Pairing of 14 active neutrons in the orbits above ⁵⁶Ni: quasi-spin bounds

Above a frozen core, the model keeps five levels (p3/2, f5/2, p1/2, g9/2, d5/2) at ε = 0, 0.8, 1.1, 3.5, 6 MeV, with room for Ω = 2, 3, 1, 5, 3 time-reversed pairs. All 14 neutrons are paired (seniority 0). With p_j pairs in level j, and S₊ = Σ S_j₊ creating a pair in any state,
H = 1.6 p₂ + 2.2 p₃ + 7 p₄ + 12 p₅ − G S₊S₋, G = 0.4 MeV.
Bound the lowest energy E in this sector.

Bounds are rounded outwards (lower ones down, upper ones up), and the terms that go into them to the safe side. Gaps come from the printed numbers, unless stated otherwise.

The levels are quasi-spins 1, 3/2, 1/2, 5/2, 3/2, with S_j₊S_j₋ = p_j(Ω_j − p_j + 1). The Fermi sea p = (2, 3, 1, 1, 0) gives E ≤ 14 − 0.4·(2·1 + 3·1 + 1·1 + 1·5) = 9.6. The total quasi-spin is ≤ 7, so its Casimir gives S₊S₋ ≤ 7·8 = 56 and E ≥ 14 − 0.4·56 = −8.4. The state φ that attains 56 fills each level to 1/2, and has energy (1/2)·78 − 22.4 ≤ 16.60.

Cauchy–Schwarz. Here the hole ordering S₊S₋ = S₋S₊ does better. With weights w = 0.1, 0.19, 0.07, 0.4, 0.24 of sum 1, S₋S₊ ≤ Σ S_j₋S_j₊/w_j, so H ≥ Σ f_j(p_j) with convex f_j:
f₁ = −(0.4/0.1)(p + 1)(2 − p), increments 0, 8.00
f₂ = 1.6 p − (0.4/0.19)(p + 1)(3 − p), increments −0.51, 3.71, 7.92
f₃ = 2.2 p − (0.4/0.07)(p + 1)(1 − p), increments 7.91
f₄ = 7 p − (0.4/0.4)(p + 1)(5 − p), increments 4.00, 6.00, 8.00, 10.00, 12.00
f₅ = 12 p − (0.4/0.24)(p + 1)(3 − p), increments 10.33, 13.67, 17.00
The 7 smallest increments end at 7.92 (next: 8.00) and give p = (1, 3, 1, 2, 0), so E ≥ −8 + 4.8 + 2.2 + 5 − 5 ≥ −1.00.

Pair vibrations (RPA). Close the lowest three levels, with six pairs and energy 7. Let b = S_j₋/√Ω_j above and S_j₊/√Ω_j below. Then b†b is at most the number of excitations and [b, b†] ≤ 1, so Bogoliubov's sum of squares for true bosons, if stable, still bounds H from below. Give the bosons the coupling 0.22, and bound the other 0.18 of G by the Casimir. The modes solve
2/z + 3/(z − 1.6) + 1/(z − 2.2) + 5/(7 − z) + 3/(12 − z) = 1/0.22.
At z = 4.972 the left side is at most 0.4023 + 0.8897 + 0.3608 + 2.4655 + 0.4269 < 1/0.22, so this chemical potential is stable, and the roots below that are ≤ 0.313, 2.006 and 3.659. Their shifts from the closed levels give the zero-point energy, and the extra pair counts at the chemical potential, so E ≥ 7 + 4.972 − (0.313 − 0) − (2.006 − 1.6) − (3.659 − 2.2) − 0.18·56 ≥ −0.29.

Two-level pieces. Write H as a sum of four pieces, each with one step of the spectrum and a share of G, so that E is at least the sum of their minima. With q pairs above level k, a piece is tridiagonal in q, for two quasi-spins that Perron–Frobenius makes maximal.
k | piece | quasi-spins | q | lowest ≥
1 | 1.6 q − 0.004 S₊S₋ | 1, 6 | 5 to 7 | 7.831
2 | 0.6 q − 0.032 S₊S₋ | 5/2, 9/2 | 2 to 7 | 0.260
3 | 4.8 q − 0.28 S₊S₋ | 3, 4 | 1 to 7 | −1.843
4 | 5 q − 0.084 S₊S₋ | 11/2, 3/2 | 0 to 3 | −3.098
Piece 1 has diagonal (7.832, 9.424, 11.032) and off-diagonal −0.004·(√84, √84). Shifted by −7.831, its pivots are 0.00100, 0.249, 3.2 > 0.
Piece 2 has diagonal (0.528, 0.872, 1.344, 1.944, 2.672, 3.528) and off-diagonal −0.032·(√105, √192, 15, √192, √105). Shifted by −0.260, its pivots are 0.268, 0.211, 0.151, 0.162, 1.20, 3.2 > 0.
Piece 4 has diagonal (−2.94, 1.724, 6.724, 12.06) and off-diagonal −0.084·(√105, 12, √105). Shifted by 3.098, its pivots are 0.158, 0.133, 2.18, 15 > 0.
Summing all four, E ≥ 3.15.

Barta. No off-diagonal element of H is positive, so E is at least the least local energy Hψ/ψ of any ψ > 0. With the amplitude Π x_j^p_j on each placement of the 7 pairs, Hψ/ψ = Σ 2ε_j p_j − G[7 + (Σ p_j/x_j)(Σ (Ω_j − p_j) x_j)]. For x = 1, 1, 1, 0.385, 0.245, the five lowest of the 86 fillings p and the highest are
(0, 0, 0, 5, 2): 59 − 0.4·(7 + 21.151·6.245) ≥ 3.36
(2, 3, 1, 1, 0): 14 − 0.4·(7 + 8.598·2.275) ≥ 3.37
(0, 0, 0, 4, 3): 64 − 0.4·(7 + 22.635·6.385) ≥ 3.39
(2, 0, 0, 5, 0): 35 − 0.4·(7 + 14.988·4.735) ≥ 3.81
(2, 3, 0, 2, 0): 18.8 − 0.4·(7 + 10.195·2.89) ≥ 4.21
(0, 3, 1, 0, 3): 43 − 0.4·(7 + 16.245·3.925) ≥ 14.69
So E ≥ 3.36.

The projected BCS state (S₁₊ + 0.8 S₂₊ + 0.73 S₃₊ + 0.25 S₄₊ + 0.11 S₅₊)⁷|0⟩/7! has a squared norm of about 0.128, the t⁷ coefficient of (1 + t)² (1 + 0.64 t)³ (1 + 0.5329 t) (1 + 0.0625 t)⁵ (1 + 0.0121 t)³. It has ⟨p⟩ ≈ 1.81, 2.58, 0.834, 1.56, 0.218 and, from unrounded values, Σ 2ε_j⟨p_j⟩ ≤ 19.4719 and ⟨S₊S₋⟩ ≥ 34.3255, so E ≤ 19.4719 − 0.4·34.3255 ≤ 5.742. Barta's least and greatest local energies Hψ/ψ for a converged ψ > 0 (86 components, 20 ms) give 5.694 ≤ E ≤ 5.695, with ⟨p⟩ ≈ 1.81, 2.58, 0.833, 1.55, 0.227. That upper bound is a gain of 3.905 MeV on the sea, of which this projected state misses 1.2%.

The column G = 0.4 gives the gap from each lower bound above to 5.695, as a share of that gain. The other two use their own gains, and retuned, unrounded bounds.
method | G = 0.1 | G = 0.4 | G = 1.6 | time
Casimir | 2863% | 361% | 44% | <1 ms
Cauchy–Schwarz | 712% | 171% | 78% | 50 ms
bosons | 27% | 153% | 28% | 0.1 s
two-level pieces | 243% | 65% | 3.1% | 80 ms
Barta | 260% | 60% | 3.1% | 40 ms